Certified bond orders and spin densities of the cinnamyl radical in the extended Hubbard model

The molecule is C₉H₉, with the SMILES [CH2]C=Cc1ccccc1. Its nine carbons, numbered in that order, have one π orbital each, and the nine bonds are 1–2–…–9 and 4–9. The Hamiltonian is H = −t Σ hᵢⱼ + U Σ nᵢ↑nᵢ↓ + V Σ (nᵢ − 1)(nⱼ − 1), where hᵢⱼ = Σσ (c†ᵢσ cⱼσ + h.c.) hops along a bond. Here t = 1, U = 4 and V = 1.5 on the bonds, so energies are in units of t.

Consider the lowest state of this finite lattice model with nine π electrons and total spin S = Sᶻ = 1/2, or the equal mixture if there are several. We bound its expectation values of 12 local operators X, such as h₁₂, Sᶻ₁, n₁↑n₁↓ and S₁·S₂. A bond's order is ⟨hᵢⱼ⟩/2.

Bounds are rounded outwards (lower ones down, upper ones up, after a tiny safety margin that can shift even round values). Ratios and percentages come from the printed numbers.

The Hückel levels are ±2.149, ±1.543, ±1 (twice) and 0, so nine free electrons leave an open shell, with one in the orbital at 0. Atom by atom, the frontier orbital is (0.60, 0, −0.60, 0, 0.30, 0, −0.30, 0, 0.30) at 0. A Lanczos vector of spin 1/2 over 15,876 determinants shows that the lowest doublet has ⟨H⟩ ≤ −6.7909, against −5.9071 for the best determinant found, a correlation energy of 0.8838. So that doublet's ⟨X⟩ lies between the least and greatest values over all moments that obey its ceiling on ⟨H⟩, make ⟨A†B⟩ a positive semidefinite matrix, and have ⟨A†Z⟩ = 0 for Z = Σnᵢ − 9 and the total Sᶻ − 1/2 and S⁺. They are also invariant under particle–hole conjugation and the symmetry (5↔9, 6↔8). A and B run over 1, cᵢσ, nᵢ, nᵢ↑nᵢ↓, cᵢ↑cᵢ↓ and the spins Sᵢ and the families below, together with adjoints, spin-rotated images and i ↔ j.

level | added | moments | ⟨H⟩ ≥ | room under the ceiling | room/correlation energy | seconds for all X
1 | nᵢ↓cᵢ↑ on the 9 atoms | 274 | −9.4367 | 2.6458 | 299% | 4.2
2 | c†c and cc on all 36 pairs (the D, Q and G conditions) | 1588 | −7.0178 | 0.2269 | 26% | 230
3 | Sᶻᵢcⱼ↑ + S⁻ᵢcⱼ↓ on the 9 bonds; nᵢcⱼ↑ on the 9 bonds | 2000 | −6.9932 | 0.2023 | 23% | 320
4 | stationarity conditions, ⟨[H, A†B]⟩ = 0, true of any eigenstate, for A and B of the form cᵢ↑ or nᵢ↓cᵢ↑ | 2055 | −6.9909 | 0.2000 | 23% | 350

Each end of each interval on ⟨X⟩ has its own verified certificate.

X | free electrons | level 1 | level 2 | level 3 | level 4 | symmetry-averaged trial state
h₁₂ | 1.550 | [−1.33, 2.01] | [0.44, 1.85] | [0.497, 1.822] | [0.784, 1.572] | 1.302
h₂₃ | 1.195 | [−1.33, 2.01] | [0.34, 1.72] | [0.376, 1.687] | [0.630, 1.436] | 1.079
h₃₄ | 1.032 | [−1.29, 2.01] | [0.21, 1.45] | [0.241, 1.421] | [0.434, 1.206] | 0.805
h₄₅ | 1.127 | [−0.54, 1.42] | [0.66, 1.30] | [0.685, 1.288] | [0.806, 1.225] | 1.080
h₅₆ | 1.386 | [−0.35, 2.00] | [0.84, 1.54] | [0.897, 1.522] | [0.979, 1.421] | 1.238
h₁₂ − h₃₄ | 0.518 | [−2.71, 3.02] | [−0.47, 1.29] | [−0.407, 1.245] | [−0.093, 0.861] | 0.497
Sᶻ₁ | 0.182 | [−0.26, 0.51] | [−0.07, 0.48] | [−0.047, 0.466] | [0.033, 0.393] | 0.258
Sᶻ₂ | 0.000 | [−0.26, 0.51] | [−0.18, 0.13] | [−0.172, 0.113] | [−0.143, 0.079] | −0.096
n₁↑n₁↓ | 0.217 | [−0.01, 0.50] | [0.015, 0.204] | [0.018, 0.199] | [0.054, 0.144] | 0.094
n₄↑n₄↓ | 0.250 | [0.00, 0.50] | [0.08, 0.31] | [0.097, 0.291] | [0.135, 0.261] | 0.185
S₁·S₂ | −0.225 | [−0.76, 0.76] | [−0.61, −0.01] | [−0.597, −0.032] | [−0.504, −0.137] | −0.376
S₃·S₄ | −0.100 | [−0.74, 0.74] | [−0.43, 0.10] | [−0.409, 0.073] | [−0.355, 0.051] | −0.144

Level 2 proves that the interaction lowers ⟨n₁↑n₁↓⟩. No level proves that bond 1–2 has a higher order than 3–4, that the interaction lowers ⟨S₁·S₂⟩ or that the spin density on atom 2 is negative, as in the trial state. Subtracting level 4's intervals of h₁₂ and h₃₄ would give [−0.422, 1.138], 1.64 times as wide as bounding the difference itself. Stationarity narrows the intervals by 16% for S₃·S₄ up to 50% for n₁↑n₁↓.

A worse trial state raises the ceiling. At level 3 the interval for h₃₄ then grows like this:

ceiling raised by | room | interval | width/√room
0 | 0.2023 | [0.241, 1.421] | 2.6
0.2 | 0.4023 | [0.004, 1.623] | 2.6
0.6 | 0.8023 | [−0.328, 1.842] | 2.4
3 | 3.2023 | [−1.477, 2.001] | 1.9

From the first row to the third, the width goes as the room to the power 0.44, near the ½ expected if the least energy at fixed ⟨X⟩ is quadratic in ⟨X⟩.